Ground state of a quantum graph with one independent loop and five Dirichlet ends

The wires are CE, CF, AO, DO, EO, FO of length 2; DG, FO of length 3; AB, AE, BC, BD of length 6. On each, the Hamiltonian is −d²/dx². At an end marked O, ψ = 0. At the vertices A to G, ψ is continuous and its outgoing slopes add up to zero. Bound the lowest level λ₁.

Bounds are rounded outwards (lower ones down, upper ones up), and the tabulated energies are rounded up. Gaps come from the printed bounds.

The total length is 42, and cutting DG would isolate a part from O, so rearrangement onto an interval with one free end gives λ₁ ≥ π²/7056 ≥ 0.00139.

The torsion function w solves −w″ = 1. Its vertex values, named after the vertices, obey Σ(own − neighbour's)/ℓ = Σℓ/2, summed over a vertex's wires, of lengths ℓ:

5A − B − E = 42
−A + 3B − C − D = 54
−B + 7C − 3E − 3F = 30
−B + 6D − 2G = 33
−A − 3C + 7E = 30
−3C + 8F = 21
−2D + 2G = 9

So (A, B, C, D, E, F, G) = (5583, 11064, 6138, 5811, 4671, 3063, 7116)/290.

wire | ℓ | w, with x from the first end | maximum | ∫w | ∫w²
AB | 6 | 5583/290 + 123x/20 − x²/2 | 38.15 at B | 190.2 | 6219
AE | 6 | 5583/290 + 359x/145 − x²/2 | 22.32 at x = 359/145 | 124.1 | 2582
BC | 6 | 5532/145 + 49x/290 − x²/2 | 38.166 at x = 49/290 | 196.0 | 6555
BD | 6 | 5532/145 − 11x/580 − x²/2 | 38.15 at B | 192.6 | 6355
CE | 2 | 3069/145 − 887x/580 − x²/2 | 21.17 at C | 37.9 | 724
CF | 2 | 3069/145 − 499x/116 − x²/2 | 21.17 at C | 32.4 | 543
DG | 3 | 5811/290 + 3x − x²/2 | 24.54 at G | 69.1 | 1598
AO | 2 | 5583/290 − 5003x/580 − x²/2 | 19.25 at A | 19.9 | 260
DO | 2 | 5811/290 − 5231x/580 − x²/2 | 20.04 at D | 20.7 | 281
EO | 2 | 4671/290 − 4091x/580 − x²/2 | 16.11 at E | 16.8 | 184
FO | 2 | 3063/290 − 2483x/580 − x²/2 | 10.56 at F | 11.2 | 82
FO | 3 | 3063/290 − 293x/145 − x²/2 | 10.56 at F | 18.1 | 137

For a positive function, the least value of −w″/w is a lower bound (Barta), so λ₁ ≥ 1/max w ≥ 0.02620. As a trial state, w gives λ₁ ≤ ∫w/∫w² ≈ 929.0/25520, at most 0.03641.

Grounding one more vertex (ψ = 0 there) gives a lowest level of at most λ₂. The new torsion function peaks at 30.36 for A, 15.28 for B, 29.72 for C, 30.93 for D, 33.51 for E, 35.60 for F and 34.88 for G. With B grounded it has A = 13113/1238, C = 7455/619, D = 21/2, E = 13569/1238, F = 8841/1238, G = 15 and peaks on AE, so Barta gives λ₂ ≥ 0.0654.

With more digits, the energy of w is 928.972/25520.4 ≈ 0.036401, and its variance is 42/25520.4 − 0.036401² ≈ 0.0003207. Temple's bound is 0.036401 − 0.0003207/(0.0654 − 0.036401), so λ₁ ≥ 0.02534, no better than Barta's 0.02620. Each further step solves −v″ = w and replaces w by v. The table gives its energy and variance, and Temple's bound both with λ₂ ≥ 0.0654 and with λ₂ ≥ 0.089, which an exact count of levels proves.

step | upper | variance | lower, with 0.0654 | with 0.089 | smaller gap/upper | time so far
1 | 0.036402 | 0.0003207 | 0.02534 | 0.03030 | 17% | <1 ms
2 | 0.035101 | 8.3×10⁻⁶ | 0.03482 | 0.03494 | 0.46% | 2 ms
3 | 0.035024 | 5.8×10⁻⁷ | 0.035004 | 0.035013 | 0.031% | 3 ms
4 | 0.035017692 | 4.95×10⁻⁸ | 0.03501606 | 0.03501677 | 0.0026% | 5 ms